Confining the equilibrium size of ¹A₁′ in two electrons on charges 1/2, 1/2, 1/3, 1/3 and 1/3 (trigonal bipyramid)

Two electrons move in the continuum around fixed point charges: X(1) and X(2) are the poles of a trigonal bipyramid with every edge R, and X(3), X(4) and X(5) go round its equator. In atomic units Ĥ = h₁ + h₂ + 1/r₁₂ + C/R, with h = −∇²/2 − (1/2)/r_X(1) − (1/2)/r_X(2) − (1/3)/r_X(3) − (1/3)/r_X(4) − (1/3)/r_X(5). Here C/R is the centres' exact repulsion, so C is 3·(1/9)/1 + 6·(1/6)/1 + (1/4)/1.633 ≈ 1.486. The point group is D3h, with X(1) at (0, 0, 0.82)R and X(3) at (0.58, 0, 0)R and the others placed by symmetry. E(R) is the lowest level in ¹A₁′ (totally symmetric). Where is its minimum, with the shape held fixed?

Bounds are rounded outwards (lower ones down, upper ones up), C is rounded down in the bound for small R, and each chord's constant term comes from its rounded slope. Gaps and percentages come from the printed numbers, and the gaps are rounded up.

At each size, h is replaced by certified lower bounds on its levels, and 1/r₁₂ by the smaller (Q r₁₂ Q)⁻¹ on a set Q of orbital pairs. That is Bazley's lower bound on E, and it also gives a ρ below the next level. A normalized ψ of K correlated Gaussians gives the upper bound λ, with residual r = (Ĥ − λ)ψ. For a shift c that makes Ĥ + c positive, (Ĥ − E)(Ĥ − ρ)/(Ĥ + c) ≥ 0. This weighted form of Temple's inequality puts E within the gap μ(ρ + c)/(ρ − λ) of λ, for a certified μ ≥ ⟨r|(Ĥ + c)⁻¹|r⟩, rounded up far enough to cover the rounding of λ. An uncertified scan with a small basis locates the well and guides the choice of sizes. At R = 1.98, where ρ = −0.257 and c = 1.68:

K | λ | weighted gap
8 | −0.5089 | 0.00280·1.423/0.2519 ≤ 0.0159
16 | −0.50993 | 0.000462·1.423/0.25293 ≤ 0.00260
32 | −0.510082 | 5.90×10⁻⁵·1.423/0.253082 ≤ 0.000332
64 | −0.5101016 | 6.51×10⁻⁶·1.423/0.2531016 ≤ 0.0000367
128 | −0.51010371 | 7.97×10⁻⁷·1.423/0.25310371 ≤ 0.00000449

The well's lowest upper bound is U = −0.51010371, at R = 1.98. Other sizes, each with its own c, can do with fewer Gaussians where they lie well above that:

R | Bazley | ρ | K | λ | weighted gap | best lower bound L | seconds
1.2 | −0.4351 | −0.051 | 16 | −0.41614 | 0.000382·2.271/0.36514 ≤ 0.00238 | −0.41852 | 7.3
1.78 | −0.5182 | −0.230 | 32 | −0.506655 | 5.62×10⁻⁵·1.525/0.276655 ≤ 0.000310 | −0.506965 | 12
1.94 | −0.5201 | −0.253 | 128 | −0.50996132 | 1.13×10⁻⁶·1.431/0.25696132 ≤ 0.00000630 | −0.50996762 | 100
1.973 | −0.5200 | −0.256 | 128 | −0.51009534 | 1.05×10⁻⁶·1.421/0.25409534 ≤ 0.00000588 | −0.51010122 | 120
1.98 | −0.5198 | −0.257 | 128 | −0.51010371 | 7.97×10⁻⁷·1.423/0.25310371 ≤ 0.00000449 | −0.51010820 | 120
1.997 | −0.5198 | −0.259 | 128 | −0.51009600 | 8.15×10⁻⁷·1.407/0.25109600 ≤ 0.00000457 | −0.51010057 | 99
2.03 | −0.5193 | −0.262 | 128 | −0.50997322 | 7.97×10⁻⁷·1.396/0.24797322 ≤ 0.00000449 | −0.50997771 | 110
2.2 | −0.5163 | −0.309 | 64 | −0.5074524 | 6.13×10⁻⁶·1.286/0.1984524 ≤ 0.0000398 | −0.5074922 | 34
3.2 | −0.4701 | −0.329 | 16 | −0.46550 | 0.000486·0.827/0.13650 ≤ 0.00295 | −0.46845 | 10
7 | −0.3392 | −0.276 | 8 | −0.3375 | 0.00223·0.672/0.0615 ≤ 0.0244 | −0.3392 | 7.6
15 | −0.2854 | −0.231 | 8 | −0.28475 | 0.000207·0.81/0.05375 ≤ 0.00312 | −0.2854 | 8.4

Scaling lengths by R turns R²Ĥ into a kinetic energy plus R times a fixed potential, so R²E is concave and lies above its chords. Between sizes a and b, R²(E − U) is therefore at least its own chord less |U|(R − a)(b − R). Give each size with L > U the reach w = R√((L − U)/|U|), rounded down. By Cauchy–Schwarz, E stays above U between two sizes whose reaches add up to more than the step between them:

R | L − U | w | w + next w, against the step
1.2 | 0.09158371 | 0.508 | 0.647 > 0.58
1.78 | 0.00313871 | 0.139 | 0.1706 > 0.16
1.94 | 0.00013609 | 0.0316 | 0.03595 > 0.033
1.973 | 0.00000249 | 0.00435 | —
1.98 | −0.00000449 | no reach | —
1.997 | 0.00000314 | 0.00495 | 0.03685 > 0.033
2.03 | 0.00012600 | 0.0319 | 0.1889 > 0.17
2.2 | 0.00261151 | 0.157 | 1.071 > 1
3.2 | 0.04165371 | 0.914 | 4.964 > 3.8
7 | 0.17090371 | 4.05 | 14 > 8
15 | 0.22470371 | 9.95 | —

For small R, uniting the centres and dropping the electrons' repulsion (1s², charge 2) gives E ≥ −4 + 1.4864/R, which is at least 0.95 up to R = 0.3. Its reach there is 0.507, and 1.015 > 0.9 joins it to R = 1.2. For large R, the lowest level of h is above −0.2131 at R = 15 and never falls on stretching (Lieb and Simon), so from there on E ≥ −0.4262 > U. Over all R, then, E is lowest between R = 1.973 and 1.997 (±0.60%). The chords there, rounded down to R²E ≥ 2.00044368 − 2.02033933R and 2.01345440 − 2.02691040R, keep E above −0.5101083 and −0.5101141, so that minimum is in [−0.5101141, −0.51010371]. The minimum is between 0.26010371 and 0.2601141 below separated centres with one 1s electron on a charge 1/2 and one 1s electron on another charge 1/2 (−1/8 − 1/8 = −0.25), a depth known to ±0.0020%. Other ways of breaking up, or of changing shape, may lie lower. Bazley's bounds alone first exceed U at R = 1.2 and 3.2, going outwards.